Casimir bounds for Cu₁₂Ni₄ as a polyhedron of 4 triangles, 8 quadrilaterals and 2 hexagons

Sites 1, 2, 11, 12 are Ni²⁺ (s = 1); sites 3…10, 13, 14, 15, 16 are Cu²⁺ (s = 1/2). H = Σ J Sᵢ·Sⱼ over 28 bonds (model values, cm⁻¹):
J = 100 on 3–8, 4–16, 5–15, 6–7, 7–10, 8–9, 13–16, 14–15
J = 40 on the path 2–3–…–6, 1–4, 1–5, 2–6, 3–6, 7–8, 9–10, 9–11, 9–13, 10–11, 10–14, 12–13, 12–14, 13–14, 15–16
J = 20 on 1–2, 11–12
Bound E₀, the lowest of its 331,776 energies, by splitting H into solvable pieces.

Bounds are rounded outwards (lower ones down, upper ones up). Gaps, the slack and its shares come from the printed numbers.

If H is a sum of pieces, E₀ is at least the sum of their lowest eigenvalues. S(A) sums the spins on the sites A, so S(A)² = Σ s(s+1) + 2Σ Sᵢ·Sⱼ. Two such spins of sizes a and b, coupled to c (written a ⊗ b → c), have S(A)·S(B) = [c(c+1) − a(a+1) − b(b+1)]/2. Images are under the 8 symmetries generated by (1 2)(3 4)(5 6)(7 15)(8 16)(9 13)(10 14)(11 12), (1 2)(3 5)(4 6)(7 16)(8 15)(9 14)(10 13)(11 12) and (1 12)(2 11)(3 9)(4 13)(5 14)(6 10).

Minimizing each bond, E₀ ≥ −2×20×1×(1 + 1) − 8×40×(1/2)×(1 + 1) − 10×40×(1/2)×(1/2 + 1) − 8×100×(1/2)×(1/2 + 1) = −1300. That would need S₃·S(2,4,6,8) = −1 − 3×0.75 = −3.25, below its minimum −1.75.

A star is a site with some of its neighbours. A linear program shares the couplings among stars:
  20 S₃·S(2,4,6,8) ≥ −20×(1/2)×(5/2 + 1) = −35 [8 images]
  10 S₁·S(2,4,5) ≥ −10×1×(2 + 1) = −30; likewise S₂·S(1,3,6), S₁₁·S(9,10,12) and S₁₂·S(11,13,14)
  20 S₇·S(6,8,10) ≥ −20×(1/2)×(3/2 + 1) = −25; likewise S₈·S(3,7,9), S₁₅·S(5,14,16) and S₁₆·S(4,13,15)
  10 S₃·S(2,8) ≥ −10×(1/2)×(3/2 + 1) = −12.5 [8 images]
  50 S₇·S(6,10) ≥ −50×(1/2)×(1 + 1) = −50; likewise S₈·S(3,9), S₁₅·S(5,14) and S₁₆·S(4,13)
Pairs in several pieces get their full J: 2×10 = 20 on 1–2; 20 + 2×10 = 40 on 1–4; 2×20 = 40 on 3–4, 3–6, 7–8; 50 + 2×20 + 10 = 100 on 3–8 (and pairs equivalent by symmetry). So E₀ ≥ −8×35 − 4×30 − 4×25 − 8×12.5 − 4×50 = −800. Triangles such as S(1,4,5)² gain nothing. Bicliques such as S(1,3)·S(2,4) gain nothing.

S(A)², S(B)² and S(A)·S(B) commute, so mixed pieces are solvable too, bonded or not:
  23.2 S₃·S(2,4,6,8) + 2.3 S(2,4,6,8)² is least at 1/2 ⊗ 5/2 → 2: 23.2×(−1.75) + 2.3×8.75 = −20.475 [8 images]
  10 S₁·S(2,4,5) + 0.9 S(2,4,5)² is least at 1 ⊗ 2 → 1: 10×(−3) + 0.9×6 = −24.6 [4 images]
  −3.2 S(1,4)·S(3,6) + 1.1 S(1,4)² is least at 1/2 ⊗ 1 → 3/2: −3.2×0.5 + 1.1×0.75 = −0.775 [8 images]
  20 S₇·S(6,8,10) − 2.3 S(6,8,10)² is least at 1/2 ⊗ 3/2 → 1: 20×(−1.25) − 2.3×3.75 = −33.625 [4 images]
  28.4 S(3,8,9)² ≥ 28.4×(1/2)×(3/2) = 21.3; likewise S(4,13,16)², S(5,14,15)² and S(6,7,10)²
  −4.6 S₁·S₁₅ ≥ −4.6×1×(1/2) = −2.3; likewise S₁·S₁₆, S₂·S₇, S₂·S₈, S₇·S₁₁, S₈·S₁₁, S₁₂·S₁₅ and S₁₂·S₁₆
  −2.8 S₃·S₅ ≥ −2.8×(1/2)×(1/2) = −0.7; likewise S₄·S₆, S₉·S₁₄ and S₁₀·S₁₃
  −8.2 S₃·S₆ ≥ −8.2×(1/2)×(1/2) = −2.05; likewise S₄·S₅, S₉·S₁₀ and S₁₃·S₁₄
  −52.2 S₃·S₉ ≥ −52.2×(1/2)×(1/2) = −13.05; likewise S₄·S₁₃, S₅·S₁₄ and S₆·S₁₀
  −4.6 S₃·S₁₆ ≥ −4.6×(1/2)×(1/2) = −1.15; likewise S₄·S₈, S₅·S₇, S₆·S₁₅, S₇·S₁₄, S₈·S₁₃, S₉·S₁₆ and S₁₀·S₁₅
Pairs in several pieces get their full J: 2×10 = 20 on 1–2; 4.6 + 1.8 − 2×3.2 = 0 on 1–3; 23.2 + 10 + 4.6 + 2.2 = 40 on 1–4; 4.6 − 4.6 = 0 on 1–15, 3–7, 3–16; 2×23.2 − 2×3.2 = 40 on 3–4; 2×4.6 − 2.8 − 2×3.2 = 0 on 3–5; 2×23.2 + 1.8 − 8.2 = 40 on 3–6; 56.8 + 23.2 + 20 = 100 on 3–8; 56.8 − 4.6 − 52.2 = 0 on 3–9; 2×20 = 40 on 7–8 (and pairs equivalent by symmetry). Subtract the squares' s(s+1) terms, 384.4×0.75 + 30.8×2 = 349.9. So E₀ ≥ −8×20.475 − 4×24.6 − 8×0.775 − 4×33.625 + 4×21.3 − 8×2.3 − 4×0.7 − 4×2.05 − 4×13.05 − 8×1.15 − 349.9 = −758.4.

Any state's mean energy bounds E₀ from above. A collinear state with 2, 4, 5, 7, 8, 11, 13, 14 down frustrates 3–6, 4–5, 7–8, 9–10, 13–14, 15–16 and gives −8×25 − 10×20 − 4×10 + 6×10 = −380. In a coupled state Sᵢ acts as gᵢS(A) (projection theorem), with g = 1 at first. Joining A to B adds the energy K times the product S(A)·S(B), where K = Σ J gᵢgⱼ over the bonds between them:
  Align S(1,12) to 2: g = 1/2.
  Align S(2,11) to 2: g = 1/2.
  Align S(3,9) to 1: g = 1/2.
  Align S(4,13) to 1: g = 1/2.
  Align S(5,14) to 1: g = 1/2.
  Align S(6,10) to 1: g = 1/2.
  S(5,14) with S₁₅, 1 ⊗ 1/2 → 1/2: product (0.75 − 2 − 0.75)/2 = −1, K = 2×100×(1/2) = 100, energy −100; g scales by (2 − 1)/0.75 = 4/3 and −1/3.
  S(6,10) with S₇, 1 ⊗ 1/2 → 1/2: product (0.75 − 2 − 0.75)/2 = −1, K = 2×100×(1/2) = 100, energy −100; g scales by (2 − 1)/0.75 = 4/3 and −1/3.
  S(3,9) with S₈, 1 ⊗ 1/2 → 1/2: product (0.75 − 2 − 0.75)/2 = −1, K = 2×100×(1/2) = 100, energy −100; g scales by (2 − 1)/0.75 = 4/3 and −1/3.
  S(4,13) with S₁₆, 1 ⊗ 1/2 → 1/2: product (0.75 − 2 − 0.75)/2 = −1, K = 2×100×(1/2) = 100, energy −100; g scales by (2 − 1)/0.75 = 4/3 and −1/3.
  S(1,12) with S(3,8,9), 2 ⊗ 1/2 → 5/2: product (8.75 − 6 − 0.75)/2 = 1, K = 0, energy 0; g scales by (6 + 1)/8.75 = 4/5 and 1/5.
  S(1,3,8,9,12) with S(4,13,16), 5/2 ⊗ 1/2 → 2: product (6 − 8.75 − 0.75)/2 = −1.75, K = 2×40×(2/5)×(2/3) + 2×40×(2/15)×(2/3) = 256/9, energy −448/9; g scales by (8.75 − 1.75)/6 = 7/6 and −1/6.
  S(2,11) with S(5,14,15), 2 ⊗ 1/2 → 5/2: product (8.75 − 6 − 0.75)/2 = 1, K = 0, energy 0; g scales by (6 + 1)/8.75 = 4/5 and 1/5.
  S(1,3,4,8,9,12,13,16) with S(2,5,11,14,15), 2 ⊗ 5/2 → 1/2: product (0.75 − 6 − 8.75)/2 = −7, K = 2×20×(2/5)×(7/15) + 2×40×(2/15)×(7/15) + 2×40×(7/45)×(2/5) + 2×40×(−1/9)×(2/15) + 40×(−1/15)×(1/18) = 724/45, energy −5068/45; g scales by (6 − 7)/0.75 = −4/3 and 7/3.
  S(1…5,8,9,11…16) with S(6,7,10), 1/2 ⊗ 1/2 → 0: product (0 − 0.75 − 0.75)/2 = −0.75, K = 2×40×(2/3)×(14/15) + 2×40×(−28/135)×(2/3) + 2×40×(14/45)×(2/3) + 40×(−1/3)×(14/135) = 1456/27, energy −364/9.
So E₀ ≤ −4×100 − 448/9 − 5068/45 − 364/9 = −27128/45, with S = 0.

method | certified E₀ | relative gap to −643.27
28 bonds | ≥ −1300.00 | 102%
+ 120 stars | ≥ −800.00 | 24%
+ 4 triangles | ≥ −800.00 | 24%
+ 10 bicliques | ≥ −800.00 | 24%
56 pieces as above | ≥ −758.40 | 18%
best mixed pieces found on pairs, ≤ 6 connected sites, stars or bicliques (0.2 s) | ≥ −724.73 | 13%
SDP, ⟨O†O⟩ ≥ 0 for O linear in the spins (23 moments, <0.1 s) | ≥ −1095.40 | 70%
SDP, O quadratic (839 moments, 2 s) | ≥ −655.48 | 1.9%
collinear | ≤ −380.00 | 41%
coupled | ≤ −602.84 | 6.3%
matrix-product state (80 multiplets kept, S = 0, 2 s) | ≤ −643.27 | 0

Uncertified ⟨Sᵢ·Sⱼ⟩, averaged over images, in the matrix-product state (coupled state in brackets): −1.511 (−1.307) on 1–2, −0.533 (−0.451) on 1–4, −0.252 (−0.156) on 3–4, 0.054 (0.104) on 3–6, −0.473 (−0.500) on 3–8, −0.032 (0.026) on 7–8. The last split's slack, −643.27 + 758.4 = 115.13, divides among its pieces by how far their means in that state (from unrounded correlations) exceed their minima:
piece | mean | minimum | share with images
20 S₇·S(6,8,10) − 2.3 S(6,8,10)² | −25.7 | −33.625 | 28%
23.2 S₃·S(2,4,6,8) + 2.3 S(2,4,6,8)² | −17.4 | −20.475 | 21%
10 S₁·S(2,4,5) + 0.9 S(2,4,5)² | −21.3 | −24.6 | 11%
−3.2 S(1,4)·S(3,6) + 1.1 S(1,4)² | 0.6 | −0.775 | 10%
−4.6 S₁·S₁₅ | −1.2 | −2.3 | 8%
−8.2 S₃·S₆ | −0.4 | −2.05 | 6%
28.4 S(3,8,9)² | 22.9 | 21.3 | 6%
−52.2 S₃·S₉ | −11.6 | −13.05 | 5%
−4.6 S₃·S₁₆ | −0.66 | −1.15 | 3%
−2.8 S₃·S₅ | 0.17 | −0.7 | 3%
Rounding makes the shares total 101%.